Gap of an XYZ ferromagnet at its factorizing field on the rectangular lattice

Spins ½ sit on the rectangular lattice (each site has 2 horizontal bonds and 2 vertical bonds). H sums a term h over the bonds: P + Q on horizontal bonds and (1/2)P + (1/2)Q on vertical bonds, where P projects on |↑↑⟩ − 3|↓↓⟩ and Q on the singlet. Bound the least nonzero level Δ in the limit of large tori.

All bounds are rounded outwards (lower ones down, upper ones up). The percentage width comes from the printed bounds.

In Pauli matrices, h = 1/2 − (2/5)XX′ − (1/10)YY′ − (1/5)(Z + Z′) on horizontal bonds and h = 1/4 − (1/5)XX′ − (1/20)YY′ − (1/10)(Z + Z′) on vertical bonds. The two uniform products of |↑⟩ ± (√3/3)|↓⟩ have zero energy, and overlap by 1/2 per site. This H also governs the second moments of a random circuit of Haar gates on sites of dimension 2.

Upper bounds. Call one ground state's spin 0 and the orthogonal spin 1. Then h on horizontal bonds gives 01 the energy 4/5 and 11 the energy 2/5, with amplitude −1/5 for 01 ↔ 10 and −√3/5 for 01 ↔ 11; h on vertical bonds gives 01 the energy 2/5 and 11 the energy 1/5, with amplitude −1/10 for 01 ↔ 10 and −√3/10 for 01 ↔ 11. Waves of a few flips become orthogonal to both ground states on large tori. One flip spread evenly over all sites costs 2 × 3/5 + 2 × 3/10 = 9/5. The normalized uniform waves of one flip, two on horizontal bonds and two on vertical bonds have the matrix [[9/5,−2√3/5,−√3/5], [−2√3/5,18/5,0], [−√3/5,0,21/5]], whose lowest level gives Δ ≤ 1.53. Bloch waves of all configurations within 1, 2, 3 moves of one flip (3, 13, 62 per cell, 0.03 s) give 1.53, 1.47, 1.46, and 80.4% of the best one's weight is on single flips. Allowing up to 5 moves gains nothing in the first 3 digits.

Lower bounds come from H² ≥ γH. In H², products of disjoint bonds are ≥ 0, and adjacent ones obey {h,h′} ≥ −c(h + h′), with c set by the worse parity sector of three spins:
horizontal then horizontal, on ↑↑↑, ↓↓↑, ↓↑↓, ↑↓↓: h + h′ = [[2,−3,0,−3], [−3,14,−5,0], [0,−5,10,−5], [−3,0,−5,14]]/10, {h,h′} = [[1,−9,15,−9], [−9,45,−35,17], [15,−35,25,−35], [−9,17,−35,45]]/50, c = 2/5
horizontal then vertical, on ↑↑↑, ↓↓↑, ↓↑↓, ↑↓↓: h + h′ = [[3,−6,0,−3], [−6,23,−5,0], [0,−5,15,−10], [−3,0,−10,19]]/20, {h,h′} = [[1,−9,15,−9], [−9,45,−35,17], [15,−35,25,−35], [−9,17,−35,45]]/100, c = √2/5 ≤ 0.283
vertical then vertical, on ↑↑↑, ↓↓↑, ↓↑↓, ↑↓↓: h + h′ = [[2,−3,0,−3], [−3,14,−5,0], [0,−5,10,−5], [−3,0,−5,14]]/20, {h,h′} = [[1,−9,15,−9], [−9,45,−35,17], [15,−35,25,−35], [−9,17,−35,45]]/200, c = 1/5
Also h² = h on horizontal bonds and h² = (1/2)h on vertical bonds. So the weakest bonds, the vertical ones, are left with γ = 1/2 − 4 × 0.283 − 2 × 1/5 ≈ −1.0, which proves nothing.

Knabe's argument squares the star of bonds at each site, which counts each adjacent pair once and each h² twice. The star of 4 has gap ≥ 0.333. Then the weakest bonds, the horizontal ones, are left with γ = 0.333 + 0.333 − 1 ≈ −0.33, which proves nothing.
The squares of bonds have gap (15 − √89)/10 ≥ 0.556. Square each instead, correct the count of h², and pay c for the adjacent pairs left over. Then the weakest bonds, the horizontal ones, are left with γ = 2 × 0.556 − 1 − 2 × 2/5 ≈ −0.69, which proves nothing.

A semidefinite program instead splits H² − γH, sharing out its nearby products and each P and Q among clusters so that every cluster's operator is ≥ 0:
clusters added | shapes so far | unknown weights | Δ ≥ | seconds
three connected sites | 3 | 8 | fails (≈ −0.98) | 0.02
a site with its neighbours and all their mutual bonds | 4 | 15 | 0.0691 | 0.05
loops of 4 sites | 5 | 22 | 0.264 | 0.07
all connected sets of 4 | 13 | 76 | 0.268 | 0.2
all connected sets of 5 | 33 | 324 | 0.392 | 0.4
two loops with a common bond, up to 7 sites | 35 | 352 | 0.587 | 0.5
Without the products of disjoint bonds, the last row would give 0.0691.

So 0.587 ≤ Δ ≤ 1.46, a width of 60% of the upper bound.